The Neumann gap of a polyomino of 22 squares

· · · · A B · · · ·
· · · · · C · · · ·
· · D · E F G H I ·
J K L M N O · P Q R
· S · T · U · V · ·

With ∂ψ/∂n = 0 on the boundary of these 22 unit squares, the continuum −∇² has λ₁ = 0. Bound λ₂. Where is its eigenfunction steepest?

Bounds are rounded outwards (lower ones down, upper ones up). Widths come from the printed bounds.

Let m be the mean of ψ on a square. Over adjacent pairs, Σ(m − m′)² ≤ ∫|∇ψ|², and the variance within the squares is at most ∫|∇ψ|²/π². Adding the variances between and within them gives 1/λ₂ ≤ 1/a + 1/π², where a is the gap of the squares' graph Laplacian.

Dropping EN and PQ leaves a tree. Join every pair of squares by its path. By Cauchy–Schwarz, 22/a is at most the largest total length of the paths through one link.

link | smaller side | sizes | each side's summed distances to it | total length
FO | DJKLMNOSTU | 10, 12 | 28, 29 | 10×12 + 12×28 + 10×29 = 746
NO | DJKLMNST | 8, 14 | 19, 42 | 8×14 + 14×19 + 8×42 = 714
MN | DJKLMST | 7, 15 | 12, 56 | 7×15 + 15×12 + 7×56 = 677
FG | GHIPQRV | 7, 15 | 15, 45 | 7×15 + 15×15 + 7×45 = 645
GH | HIPQRV | 6, 16 | 9, 60 | 6×16 + 16×9 + 6×60 = 600
LM | DJKLS | 5, 17 | 6, 72 | 5×17 + 17×6 + 5×72 = 547
KL | JKS | 3, 19 | 2, 90 | 3×19 + 19×2 + 3×90 = 365
HI | IQR | 3, 19 | 3, 79 | 3×19 + 19×3 + 3×79 = 351
CF | ABC | 3, 19 | 3, 61 | 3×19 + 19×3 + 3×61 = 297
IQ | QR | 2, 20 | 1, 98 | 2×20 + 20×1 + 2×98 = 256
HP | PV | 2, 20 | 1, 82 | 2×20 + 20×1 + 2×82 = 224
BC | AB | 2, 20 | 1, 80 | 2×20 + 20×1 + 2×80 = 220
QR | R | 1, 21 | 0, 118 | 21 + 118 = 139
JK | J | 1, 21 | 0, 110 | 21 + 110 = 131
KS | S | 1, 21 | 0, 110 | 21 + 110 = 131
PV | V | 1, 21 | 0, 102 | 21 + 102 = 123
AB | A | 1, 21 | 0, 100 | 21 + 100 = 121
DL | D | 1, 21 | 0, 94 | 21 + 94 = 115
MT | T | 1, 21 | 0, 82 | 21 + 82 = 103
OU | U | 1, 21 | 0, 68 | 21 + 68 = 89
EF | E | 1, 21 | 0, 66 | 21 + 66 = 87

So a ≥ 11/373 and λ₂ ≥ 0.0294. The full Laplacian has the diagonal (1, 2, 2, 1, 2, 4, 2, 3, 2, 1, 3, 3, 3, 3, 3, 3, 3, 1, 1, 1, 1, 1). With 0.0557 taken off it, the pivots are 0.944, 0.885, 0.815, 0.944, 1.94, 2.20, 1.49, 2.27, 1.50, 0.944, 1.89, 1.35, 2.21, 1.81, 1.32, 2.33, 1.52, 0.287, 0.103, −0.398, 0.846, 0.00013. Only T's is negative, so a > 0.0557 and λ₂ ≥ 0.0553. From above, try a bilinear ψ with these corner values:

  ·   ·   ·   ·  −4  −4  −4   ·   ·   ·   ·
  ·   ·   ·   ·  −4  −4  −3   ·   ·   ·   ·
  ·   ·  18  18   2  −1  −5 −12 −17 −18   ·
 23  22  19  16   6   1  −4 −14 −18 −19 −20
 23  22  20  13   9   2   1 −19 −19 −20 −20
  ·  22  22  11  12   1   2 −19 −19   ·   ·

Summed from A to V, ∫|∇ψ|² = (0 + 4 + 40 + 24 + 154 + 136 + 444 + 136 + 12 + 6 + 40 + 172 + 330 + 244 + 124 + 94 + 12 + 4 + 16 + 40 + 4 + 0)/6 = 1018/3, ∫ψ² = (576 + 508 + 394 + 11352 + 220 + 250 + 2976 + 8440 + 11670 + 18228 + 15520 + 10486 + 4512 + 850 + 58 + 11068 + 13002 + 14044 + 16648 + 4570 + 82 + 12996)/36 = 79225/18 and ∫ψ = −3/4. Without its mean, ψ gives λ₂ ≤ 0.0771. On triangles of diameter h, Crouzeix–Raviart elements with Liu's correction, and conforming linear ones, give these lower and upper bounds:

h | edges | lower | upper | width/upper | time
1 | 153 | 0.0600 | 0.0789 | 24% | 10 ms
1/2 | 570 | 0.0649 | 0.0727 | 11% | 30 ms
1/4 | 2196 | 0.0671 | 0.0703 | 4.6% | 50 ms
1/8 | 8616 | 0.0680 | 0.0694 | 2.0% | 0.5 s (also bounding λ₃ to λ₆)

As the last mesh also gives λ₃ ≥ 0.157, the level is simple. An accurate trial state spends these percentages of its kinetic energy in each square, uncertified:

 ·  ·  ·  · <1 <1  ·  ·  ·  ·
 ·  ·  ·  ·  ·  1  ·  ·  ·  ·
 ·  ·  1  ·  6 10 21  8  1  ·
<1  3  8 16 13  5  ·  3  1 <1
 ·  1  ·  2  · <1  · <1  ·  ·

G, M and N take 50% of it, on 14% of the area.